Which operators carry a lower bound: one C=C bond and one lone pair of the cyanomethyl anion with its N–C2 bond stretched to 3.05 Å

The cyanomethyl anion (C₂H₂N⁻, SMILES N#C[CH2-], with its heavy atoms numbered from the left), with its N–C2 bond stretched from 1.18 to 3.05 Å. Bond lengths in Å: C2–C3 1.35. We keep 6 electrons in 5 atom-centred combinations of RHF/6-31G orbitals, and freeze the other 16. They are 1 = sp(C2→C3), 2 = sp(C3→C2), 3 = p(C2), 4 = p(C3), 5 = p(N).

Let a_p and b_p remove an up and a down electron from orbital p, and E_pq = a_p†a_q + b_p†b_q. Then H = Σ h_pq E_pq + ½ Σ (pq|rs) (E_pq E_rs − δ_qr E_ps) is defined by these rounded integrals, with h_pq = h_qp and (pq|rs) = (qp|rs) = (rs|pq). Any others are set to zero. That can drop small repulsion integrals, apart from their mean field, which we add to h. With that and the rounding, this H is only a model of the active space. Energies are in millihartree.
h11 = −2127, h22 = −2139, h33 = −1829, h44 = −1820, h55 = −1166, h12 = −652, h13 = 3, h14 = 21, h15 = −1, h23 = 4, h24 = −21, h25 = 1, h34 = −111, h35 = 4, h45 = −1
(11|11) = 844, (11|22) = 543, (11|33) = 626, (11|44) = 393, (11|55) = 159, (22|22) = 822, (22|33) = 402, (22|44) = 602, (22|55) = 129, (33|33) = 619, (33|44) = 323, (33|55) = 169, (44|44) = 600, (44|55) = 117, (55|55) = 624
(12|12) = 16, (13|13) = 71, (14|14) = 4, (23|23) = 3, (24|24) = 70, (34|34) = 5
(11|12) = 29, (11|13) = −4, (11|14) = −16, (11|34) = −8, (11|35) = −6, (22|12) = 29, (22|14) = −3, (22|23) = 2, (22|24) = 3, (22|34) = −10, (22|35) = −3, (22|45) = 2, (33|12) = 5, (33|13) = −5, (33|14) = −11, (33|34) = −12, (33|35) = −5, (44|12) = 6, (44|14) = 4, (44|24) = 14, (44|34) = −13, (44|35) = −2, (44|45) = 2, (55|12) = −3, (55|34) = −2, (55|45) = 2
(12|34) = 5, (13|14) = 6, (13|23) = 5, (13|24) = 22, (13|34) = −2, (14|23) = 3, (14|24) = 5, (23|24) = 5

E₀ is the lowest energy of this finite-basis H for 6 electrons with total spin 0. ⟨H⟩ is linear in the moments γ_pq = ⟨E_pq⟩ and Γ(pq|rs) = ⟨E_pq E_rs⟩ − δ_qr γ_ps, the spin-free one- and two-electron reduced density matrices (RDMs). As H is real, we can take the state to be real, with γ_pq = γ_qp and Γ(pq|rs) = Γ(rs|pq) = Γ(qp|sr). Minimizing ⟨H⟩ over all values of the moments that meet a chosen set of necessary conditions is a semidefinite program, and gives a lower bound (the variational 2-RDM method, or bootstrap).

Our operators are the excitations E_pq, the triplet excitations M_pq = √6 b_p†a_q, the singlet pairs S_pq = b_q a_p + b_p a_q, the triplet pairs T_pq = √6 a_q a_p, the hole pairs S† and T†, and c_p = √2 a_p and c†. The square roots only clear fractions. Averaging a state over all directions of its spin leaves γ and Γ unchanged, so we always do so, for trial states too. Then γ and Γ determine the averages of our operators' products. Normal ordering gives
⟨E_pq†E_rs⟩ = δ_pr γ_qs + Γ(qp|rs)
⟨M_pq†M_rs⟩ = 3δ_pr γ_qs − Γ(qp|rs) − 2Γ(qs|rp)
⟨S_pq†S_rs⟩ = Γ(pr|qs) + Γ(ps|qr)
⟨T_pq†T_rs⟩ = Γ(pr|qs) − Γ(ps|qr)
For holes, add 2δ_pq w_rs + 2δ_rs w_pq − δ_ps w_rq − δ_rq w_ps to each Γ(pq|rs), where w = δ − γ.

The N-representability conditions that we impose are:
- Sum rules, two for the number of electrons and one for the total spin: R = Σ γ_pp − 6, R_pq = Σ_r Γ(pq|rr) − 5γ_pq and V_pq = Σ_r Γ(pr|rq) + γ_pq are zero.
- Box bounds: 0 ≤ γ_pp ≤ 2, 0 ≤ Γ(pp|qq) ≤ 4, and any other γ is within ±1 and Γ within ±2.
- ⟨A†A⟩ ≥ 0 for each single operator A above.
- The square O†O has ⟨O†O⟩ ≥ 0 for every real combination O of the operators in a chosen basis, so that their moment matrix ⟨A†B⟩ is positive semidefinite. It has a block for each type of operator, and the constant 1 counts as type E. Complete blocks give the P (S, T), Q (S†, T†) and G (E, M) conditions.

This H is small enough to diagonalize, so we do that first. To make a trial state, we take the main kets of the exact lowest state, and optimize and round their amplitudes. This trial state, which we don't normalize, gives an upper bound. In its kets, pq creates the singlet pair a_p†b_q† + a_q†b_p†, and pp creates a_p†b_p†.
ψ = 100|12 34 55⟩ + 92|22 34 55⟩ + 88|11 44 55⟩ + 84|12 44 55⟩ + 80|11 34 55⟩ + 64|22 44 55⟩ + 58|22 33 55⟩ + 49|12 33 55⟩ + 33|11 33 55⟩ + 7|13 24 55⟩ + 6|12 35 44⟩ + 5|11 35 44⟩ − 5|12 33 45⟩ − 5|22 33 45⟩ + 5|22 35 44⟩ − 4|11 22 55⟩ − 4|11 33 45⟩ − 4|33 44 55⟩
Its energy is U ≈ −6971.358, and its correlation energy, counted from the determinant of its most occupied natural orbitals, is 51. The orbitals hold 0.97, 1.03, 0.84, 1.16 and 2.00 electrons. By the gap we mean U minus the lower bound, and by a gain or loss a rise or fall of the lower bound. We also use E₀ to judge our progress and decide when to stop.

We start with all 111 operators in the basis. The bound is then −6972.708, and the gap is 1.350. Adding the T1 and T2 conditions as well, ⟨O†O + OO†⟩ ≥ 0 for every cubic O, would leave 0.196. The question is which of our operators the bound needs, if we let the gap grow to a limit of about 6.1. Choices are made before rounding, and ties or very near ties are broken arbitrarily. Gains, losses and computed bounds follow from the rounded gaps, so a very small gain or loss shows as zero. Moments, matrix entries, weights and other diagnostics are each rounded from unrounded values, so they can disagree in the last digits, or show as zero when small. Numbers are computed in floating point unless they are called proved. Proved bounds are rounded outwards, and the windows between them come from the printed numbers, as do percentages. By the minimizer we mean the optimal moments, taken near their analytic centre if they aren't unique.

Leaving aside the smallest blocks:
block | operators | gap without it | gap with no other block
E | 26 | 83.8 | 50.2
M | 25 | 3.04 | 110.7
S | 15 | 2.123 | 802
S† | 15 | 2.476 | 560
T | 10 | 1.350 | 1482
T† | 10 | 1.426 | 1465

The dual solution is a certificate: it writes ⟨H⟩ as the bound plus nonnegative terms, such as weighted squares. A term's slack is its value in ψ, so the slacks add up to the gap and show where the bound, or ψ, falls short. In a tight certificate, an operator's square can therefore have a large weight only if the operator nearly annihilates ψ. A certificate's split into squares isn't unique, so squares that we quote in different places can come from different splits.

These are some of the certificate's main squares:
weight | operator | slack
240 | E22 − 0.6 E21 + 0.56 E12 − 0.68 + … | 0.20
205 | E11 + 0.45 E21 − 0.42 E12 − 0.87 + … | 0.14
110 | E31 − 0.59 E32 − 0.49 E24 − 0.31 E14 + … | 0.16
90 | E13 + 0.56 E23 − 0.53 E42 + 0.44 E24 + … | 0.12
41 | S12† + 0.58 S22† + 0.56 S11† + 0.42 S34† + … | 0.01
30 | M21 − 0.86 M12 − 0.86 M22 + 0.76 M11 + … | 0.05
The operator E22 − E21 takes an electron from the antibonding combination of sp(C3→C2) and sp(C2→C3), φ2 − φ1 (where φ_p is orbital p), which holds only 0.015 electrons. So its square averages to only 0.038 in ψ, against 1.5 for E22 alone.
The operator E11 − E12 takes an electron from the antibonding combination of sp(C2→C3) and sp(C3→C2), φ1 − φ2, which holds only 0.015 electrons. So its square averages to only 0.044 in ψ, against 1.4 for E11 alone.
The operator E31 − E32 takes an electron from the antibonding combination of sp(C2→C3) and sp(C3→C2), φ1 − φ2, which holds only 0.015 electrons. So its square averages to only 0.024 in ψ, against 0.56 for E31 alone.

Losses from leaving out sum rules instead: the R_pp → 0.000; the other R_pq → 0.000; the spin rules → 0.315; all but R → 0.339.

We first remove the whole of blocks T, c and c†, which leaves a gap of 1.350. We then try removing each operator in turn, and drop E25, E53, E55, M15, M24, M25, M44, M51, M52, M54, M55, S15, S25, S35, S45, S55, S45†, S55†, T14†, T15†, T23†, T25† and T45†, which add little. That leaves a gap of 1.379. From here we remove one operator at a time. Removing an operator is like adding an infinite ε to its diagonal entry in the moment matrix. As ε grows, the bound falls at the rate Z, the operator's diagonal entry in the certificate's Gram matrix. But Z shrinks as other operators take over, at first over the range r = −Z/(dZ/dε). So Zr is a rough guide to the loss. It is usually too low, and far too low if the others can't take over fully. One extra solve gives Z and r for every operator, from the interior-point solver's Hessian on the central path at a barrier weight of gap/200. The first time, we try every removal by solving again. After that we try the four with the least Zr, five at random, and those that lost least when last tried. We take the one that loses least, and the tables show it with a random sample of the others that we tried.

Next we remove these, with the gap after each: M13 → 1.381; M31 → 1.383; M23 → 1.386; M32 → 1.390; M41 → 1.394; T35† → 1.400; S14 → 1.406; S13 → 1.408; M14 → 1.415; S15† → 1.424; S23 → 1.433; S24 → 1.434.

With 56 operators left, the gap is 1.434. We try 10 removals, and show 6.
operator | Z | r | Zr | loss
1 | 1508 | 0.000070 | 0.11 | 0.306
M42 | 0.014 | 1.0 | 0.014 | 0.017
M53 | 25 | 0.00094 | 0.024 | 0.014
S25† | 25 | 0.00049 | 0.012 | 0.016
T13† | 0.030 | 0.42 | 0.013 | 0.012
T24† | 0.047 | 0.30 | 0.014 | 0.014
We remove T13†, which puts a triplet pair into sp(C2→C3) and p(C2). That makes E33 matter more: its loss rises from 4.31 to 5.91.
The new minimizer has Γ(13|24) = 0.009 (0.013 in ψ; coefficient 44 in ⟨H⟩, counting every term with this moment) and Γ(12|21) = 0.554 (0.547 in ψ; coefficient 16 in ⟨H⟩). For A = T12†, B = T34†, C = T13† and D = T24†,
⟨A†A⟩ = 6 − 3γ11 − 3γ22 + Γ(11|22) − Γ(12|21) = 0.00192
⟨A†B⟩ = Γ(13|24) − Γ(14|23) = −0.002140, ⟨B†B⟩ = 6 − 3γ33 − 3γ44 + Γ(33|44) − Γ(34|43) = 0.00239
⟨A†C⟩ = −3γ23 + Γ(11|23) − Γ(12|31) = 0.0228, ⟨B†C⟩ = 3γ14 + Γ(13|34) − Γ(14|33) = −0.0171, ⟨C†C⟩ = 6 − 3γ11 − 3γ33 + Γ(11|33) − Γ(13|31) = 1.73
⟨A†D⟩ = 3γ14 + Γ(12|24) − Γ(14|22) = 0.0100, ⟨B†D⟩ = −3γ23 + Γ(23|44) − Γ(24|43) = −0.0141, ⟨C†D⟩ = Γ(12|34) − Γ(14|32) = 1.22, ⟨D†D⟩ = 6 − 3γ22 − 3γ44 + Γ(22|44) − Γ(24|42) = 1.17
So O = A + 0.8B − 0.02C + 0.02D has ⟨O†O⟩ = −0.00021, against 0.0012 in ψ.

Next we remove T24†, which leaves a gap of 1.448.

With 54 operators left, the gap is 1.448. We try 10 removals, and show 8.
operator | Z | r | Zr | loss
E42 | 92 | 0.0053 | 0.49 | 1.165
E52 | 35 | 0.00068 | 0.024 | 0.073
M35 | 0.041 | 0.51 | 0.021 | 0.024
M42 | 0.017 | 1.1 | 0.019 | 0.022
M45 | 0.041 | 0.37 | 0.015 | 0.017
M53 | 24 | 0.00093 | 0.022 | 0.014
S25† | 25 | 0.00050 | 0.013 | 0.017
S34† | 8.1 | 0.038 | 0.31 | 0.934
We remove M53, which moves an electron from p(C2) to p(N) and flips its spin. That makes the constant matter more: its loss rises from 0.320 to 1.214.
The new minimizer has Γ(12|53) = 0.078 (0.071 in ψ; coefficient 0 in ⟨H⟩) and Γ(11|35) = 0.075 (0.068 in ψ; coefficient −12 in ⟨H⟩). For A = M53, B = M21 and C = M11,
⟨A†A⟩ = 3γ33 − 2Γ(33|55) − Γ(35|53) = 0.005
⟨A†B⟩ = −Γ(12|53) − 2Γ(13|52) = −0.015, ⟨B†B⟩ = 3γ11 − 2Γ(11|22) − Γ(12|21) = 1.259
⟨A†C⟩ = −Γ(11|35) − 2Γ(13|51) = −0.007, ⟨B†C⟩ = −3Γ(11|12) = −1.435, ⟨C†C⟩ = 3γ11 − 3Γ(11|11) = 1.667
So O = A + 0.6B + 0.5C has ⟨O†O⟩ = −0.011, against 0.011 in ψ.

Next we remove these, with the gap after each: S35† → 1.484; M42 → 1.511.

With 51 operators left, the gap is 1.511. We try 12 removals, and show 6.
operator | Z | r | Zr | loss
1 | 1856 | 0.00019 | 0.35 | 2.20
E35 | 0.40 | 0.51 | 0.20 | 1.65
E45 | 0.16 | 0.20 | 0.032 | 0.170
E51 | 54 | 0.0017 | 0.092 | 0.268
E52 | 27 | 0.0010 | 0.027 | 0.182
M45 | 0.033 | 0.47 | 0.016 | 0.032
We remove M45, which moves an electron from p(N) to p(C3) and flips its spin.
The new minimizer has Γ(34|35) = 0.003 (0.029 in ψ; coefficient 0 in ⟨H⟩) and Γ(35|44) = 0.085 (0.103 in ψ; coefficient −4 in ⟨H⟩). For A = M43, B = M33, C = M45 and D = M35,
⟨A†A⟩ = 3γ33 − 2Γ(33|44) − Γ(34|43) = 0.5329
⟨A†B⟩ = −3Γ(33|34) = −1.0217, ⟨B†B⟩ = 3γ33 − 3Γ(33|33) = 1.985
⟨A†C⟩ = 3γ35 − Γ(34|45) − 2Γ(35|44) = 0.139, ⟨B†C⟩ = −Γ(33|45) − 2Γ(34|53) = −0.120, ⟨C†C⟩ = 3γ55 − 2Γ(44|55) − Γ(45|54) = 2.50
⟨A†D⟩ = −3Γ(34|35) = −0.009, ⟨B†D⟩ = 3γ35 − 3Γ(33|35) = 0.047, ⟨C†D⟩ = −2Γ(34|55) − Γ(35|54) = −2.70, ⟨D†D⟩ = 3γ55 − 2Γ(33|55) − Γ(35|53) = 3.47
So O = A + 0.5B − 0.2C − 0.17D has ⟨O†O⟩ = −0.012, against 0.027 in ψ.

With 50 operators left, the gap is 1.543. We try 9 removals, and show 5.
operator | Z | r | Zr | loss
E13 | 90 | 0.0056 | 0.50 | 1.108
E15 | 0.089 | 0.63 | 0.056 | 0.074
E45 | 0.15 | 0.15 | 0.023 | 0.221
M22 | 11 | 0.0037 | 0.041 | 0.064
M35 | 0.011 | 4.5 | 0.050 | 0.141
We remove M22, which flips the spin in sp(C3→C2). That makes M11 matter more: its loss rises from 0.319 to 2.46.
The new minimizer has Γ(33|44) = 0.669 (0.662 in ψ) and Γ(23|42) = −0.458 (−0.462 in ψ; coefficient 10 in ⟨H⟩). For A = M43, B = M33, C = M12 and D = M22,
⟨A†A⟩ = 3γ33 − 2Γ(33|44) − Γ(34|43) = 0.5323
⟨A†B⟩ = −3Γ(33|34) = −1.0225, ⟨B†B⟩ = 3γ33 − 3Γ(33|33) = 1.9861
⟨A†C⟩ = −Γ(12|34) − 2Γ(14|32) = 0.0439, ⟨B†C⟩ = −Γ(12|33) − 2Γ(13|32) = 0.0064, ⟨C†C⟩ = 3γ22 − 2Γ(11|22) − Γ(12|21) = 1.4098
⟨A†D⟩ = −Γ(22|34) − 2Γ(23|42) = −0.0195, ⟨B†D⟩ = −Γ(22|33) − 2Γ(23|32) = −0.0866, ⟨C†D⟩ = −3Γ(12|22) = −1.5194, ⟨D†D⟩ = 3γ22 − 3Γ(22|22) = 1.6677
So O = A + 0.53B + 0.45C + 0.45D has ⟨O†O⟩ = −0.0021, against 0.0094 in ψ.

With 49 operators left, the gap is 1.607. We try 7 removals, and show 5.
operator | Z | r | Zr | loss
E15 | 0.10 | 0.64 | 0.064 | 0.090
E45 | 0.14 | 0.14 | 0.020 | 0.207
E52 | 24 | 0.00093 | 0.022 | 0.170
E54 | 40 | 0.0028 | 0.11 | 1.065
M35 | 0.011 | 3.9 | 0.043 | 0.162
We remove E15, which moves an electron from p(N) to sp(C2→C3).
The new minimizer has Γ(13|31) = −0.422 (−0.415 in ψ; coefficient 71 in ⟨H⟩). For A = E13, B = E23, C = E24 and D = E15,
⟨A†A⟩ = γ33 + Γ(13|31) = 0.41939
⟨A†B⟩ = Γ(13|32) = −0.41643, ⟨B†B⟩ = γ33 + Γ(23|32) = 0.4239
⟨A†C⟩ = Γ(13|42) = −0.46756, ⟨B†C⟩ = γ34 + Γ(23|42) = 0.4462, ⟨C†C⟩ = γ44 + Γ(24|42) = 0.5552
⟨A†D⟩ = γ35 + Γ(13|51) = 0.0413, ⟨B†D⟩ = Γ(15|32) = −0.033, ⟨C†D⟩ = Γ(15|42) = 0.030, ⟨D†D⟩ = γ55 + Γ(15|51) = 1.02
So O = A + 0.6B + 0.37C − 0.03D has ⟨O†O⟩ = −0.00063, against 0.0015 in ψ.

With 48 operators left, the gap is 1.697. We try 9 removals, and show 7.
operator | Z | r | Zr | loss
E45 | 0.16 | 0.13 | 0.021 | 0.153
E51 | 64 | 0.0025 | 0.16 | 0.487
E52 | 27 | 0.0010 | 0.027 | 0.127
M35 | 0.0077 | 2.4 | 0.018 | 0.090
S33 | 4.2 | 0.020 | 0.084 | 0.597
S14† | 5.9 | 0.014 | 0.083 | 0.467
S44† | 11 | 0.026 | 0.29 | 1.278
We remove M35, which moves an electron from p(N) to p(C2) and flips its spin.
The new minimizer has Γ(34|35) = −0.14 (0.03 in ψ; coefficient 0 in ⟨H⟩). For A = M43, B = M33 and C = M35,
⟨A†A⟩ = 3γ33 − 2Γ(33|44) − Γ(34|43) = 0.533
⟨A†B⟩ = −3Γ(33|34) = −1.021, ⟨B†B⟩ = 3γ33 − 3Γ(33|33) = 1.99
⟨A†C⟩ = −3Γ(34|35) = 0.42, ⟨B†C⟩ = 3γ35 − 3Γ(33|35) = −0.18, ⟨C†C⟩ = 3γ55 − 2Γ(33|55) − Γ(35|53) = 3.47
So O = A + 0.5B − 0.1C has ⟨O†O⟩ = −0.022, against 0.058 in ψ.

Next we remove these, with the gap after each: E52 → 1.869; S44 → 2.238; S34 → 2.508.

With 44 operators left, the gap is 2.508. We try 9 removals, and show 6.
operator | Z | r | Zr | loss
E45 | 0.34 | 0.12 | 0.041 | 2.42
S22 | 13 | 0.028 | 0.36 | 0.51
S14† | 7.5 | 0.011 | 0.083 | 0.439
S24† | 10 | 0.015 | 0.15 | 0.56
S33† | 2.2 | 0.047 | 0.10 | 0.54
T34† | 49 | 0.0033 | 0.16 | 0.174
We remove T34†, which puts a triplet pair into p(C2) and p(C3).
The new minimizer has Γ(14|23) = 0.029 (0.017 in ψ; coefficient 6 in ⟨H⟩) and Γ(12|21) = 0.560 (0.547 in ψ; coefficient 16 in ⟨H⟩). For A = T12† and B = T34†,
⟨A†A⟩ = 6 − 3γ11 − 3γ22 + Γ(11|22) − Γ(12|21) = 0.000
⟨A†B⟩ = Γ(13|24) − Γ(14|23) = −0.0041, ⟨B†B⟩ = 6 − 3γ33 − 3γ44 + Γ(33|44) − Γ(34|43) = 0
So O = A + B has ⟨O†O⟩ = −0.0082, against 0.0011 in ψ.

Next we remove these, with the gap after each: T12† → 2.682; S22 → 3.06.

With 41 operators left, the gap is 3.06. We try 11 removals, and show 8.
operator | Z | r | Zr | loss
E14 | 41 | 0.025 | 1.0 | 1.60
E23 | 64 | 0.027 | 1.7 | 2.14
M11 | 80 | 0.038 | 3.0 | 3.77
S33 | 0.66 | 0.23 | 0.15 | 0.10
S14† | 8.9 | 0.012 | 0.11 | 0.52
S23† | 7.0 | 0.011 | 0.077 | 2.28
S24† | 12 | 0.015 | 0.18 | 0.67
S33† | 3.0 | 0.039 | 0.12 | 0.55
We remove S33, which takes a singlet pair from p(C2).
The new minimizer has Γ(13|13) = −0.033 (−0.011 in ψ; coefficient 71 in ⟨H⟩), Γ(11|11) = 0.4149 (0.423 in ψ), Γ(13|23) = 0.011 (−0.003 in ψ; coefficient 10 in ⟨H⟩), Γ(11|12) = 0.4784, Γ(11|22) = 0.556, Γ(12|21) = 0.556 and Γ(33|33) = 0.18. For O = S11 − 0.9 S12 + 0.2 S33,
⟨O†O⟩ = 2Γ(11|11) + 0.81[Γ(11|22) + Γ(12|21)] + 0.08Γ(33|33) − 3.6Γ(11|12) + 0.8Γ(13|13) − 0.72Γ(13|23) = 0.8298 + 0.9007 + 0.0144 − 1.7222 − 0.0264 − 0.0079 = −0.0116, against 0.023 in ψ.

Next we remove these, with the gap after each: S11 → 3.16; S12 → 3.16.

With 38 operators left, the gap is 3.16. We try 9 removals, and show 7.
operator | Z | r | Zr | loss
E13 | 114 | 0.019 | 2.2 | 3.07
E42 | 100 | 0.025 | 2.5 | 7.89
E51 | 46 | 0.0041 | 0.19 | 3.08
M33 | 12 | 0.31 | 3.7 | 4.24
S14† | 7.6 | 0.013 | 0.10 | 0.50
S23† | 7.9 | 0.011 | 0.087 | 2.25
S33† | 3.3 | 0.033 | 0.11 | 0.61
We remove S14†, which puts a singlet pair into sp(C2→C3) and p(C3).
The new minimizer has Γ(12|34) = 0.770 (0.803 in ψ; coefficient 10 in ⟨H⟩) and Γ(12|43) = 0.974 (1.004 in ψ; coefficient 10 in ⟨H⟩). For A = S24†, B = S14†, C = S13† and D = S23†,
⟨A†A⟩ = 2 − γ22 − γ44 + Γ(22|44) + Γ(24|42) = 0.340
⟨A†B⟩ = −γ12 + Γ(12|44) + Γ(14|42) = −0.415, ⟨B†B⟩ = 2 − γ11 − γ44 + Γ(11|44) + Γ(14|41) = 0.500
⟨A†C⟩ = Γ(12|34) + Γ(14|32) = 0.352, ⟨B†C⟩ = −γ34 + Γ(11|34) + Γ(13|41) = −0.474, ⟨C†C⟩ = 2 − γ11 − γ33 + Γ(11|33) + Γ(13|31) = 0.525
⟨A†D⟩ = −γ34 + Γ(22|34) + Γ(23|42) = −0.430, ⟨B†D⟩ = Γ(12|43) + Γ(13|42) = 0.502, ⟨C†D⟩ = −γ12 + Γ(12|33) + Γ(13|32) = −0.568, ⟨D†D⟩ = 2 − γ22 − γ33 + Γ(22|33) + Γ(23|32) = 0.64
So O = A + 0.9B + 0.8C + 0.7D has ⟨O†O⟩ = −0.077, against 0.0031 in ψ.

Next we remove S24†, which leaves a gap of 3.87.

With 36 operators left, the gap is 3.87. We try 10 removals, and show 8.
operator | Z | r | Zr | loss
E24 | 127 | 0.025 | 3.2 | 11.17
E45 | 1.1 | 0.17 | 0.19 | 2.42
M12 | 34 | 0.081 | 2.8 | 4.48
M21 | 35 | 0.16 | 5.6 | 5.01
S12† | 47 | 0.025 | 1.2 | 2.54
S13† | 2.2 | 0.019 | 0.042 | 0.22
S25† | 43 | 0.0060 | 0.26 | 3.03
S33† | 5.8 | 0.025 | 0.15 | 0.77
We remove S13†, which puts a singlet pair into sp(C2→C3) and p(C2).

Next we remove these, with the gap after each: S33† → 4.87; S34† → 5.04.

Every removal that we try now would take the gap past our limit, so we stop. A check of all the removals shows that the cheapest, of S44†, would raise it to 6.40. We end with these 33 operators, for which the bound is −6976.40 and the gap is 5.04:
Block E: all but E15, E25, E52, E53 and E55
Block M: M11, M12, M21, M33, M34, M43
Block S†: S11†, S12†, S22†, S23†, S25†, S44†

Losses don't add. Two operators that can stand in for each other lose more together than the sum, and two that need each other lose less. We try a random 40 of the 390 pairs that share an orbital or a block. These are the three that lose most relative to the sum, the two that lose least, and two more at random:
A | B | without A | without B | without both
E11 | E51 | 68.8 | 4.34 | 134.1
E12 | E43 | 55.5 | 18.94 | 129.0
E12 | S25† | 55.5 | 4.31 | 58.3
E23 | E35 | 17.92 | 39.9 | 58.3
E34 | M43 | 9.83 | 21.64 | 100.8
E41 | M43 | 22.31 | 21.64 | 38.9
E51 | M12 | 4.34 | 4.18 | 7.43

The sum-of-squares certificate for the conditions that we chose, rounded to rational numbers and verified in exact arithmetic, proves E₀ ≥ −6976.41. These are some of its main squares:
weight | operator | slack
498 | E11 − 0.33 E12 + 0.32 E33 − 1.59 + … | 0.4
346 | E22 + 0.51 E44 − 0.45 E21 − 1.59 + … | 0.2
132 | E31 − 0.63 E32 + 0.28 E41 + 0.27 E13 + … | 0.7
121 | E13 + 0.61 E23 + 0.39 E24 + 0.11 E32 + … | 0.6
82 | M11 + 0.61 M21 − 0.54 M12 + 0.39 M43 + … | 0.2
62 | S12† + 0.64 S11† + 0.5 S22† + 0.14 S44† | 0.3
The operator E12 − E11 takes an electron from the antibonding combination of sp(C3→C2) and sp(C2→C3), φ2 − φ1, which holds only 0.015 electrons. So its square averages to only 0.044 in ψ, against 1.6 for E12 alone.

With the trial state, we have proved −6976.41 ≤ E₀ ≤ −6971.35, a window of 5.06, or 10% of ψ's correlation energy. Our earlier diagonalization gave E₀ ≈ −6971.55, so the lower bound is off by 4.86 and the upper by 0.20.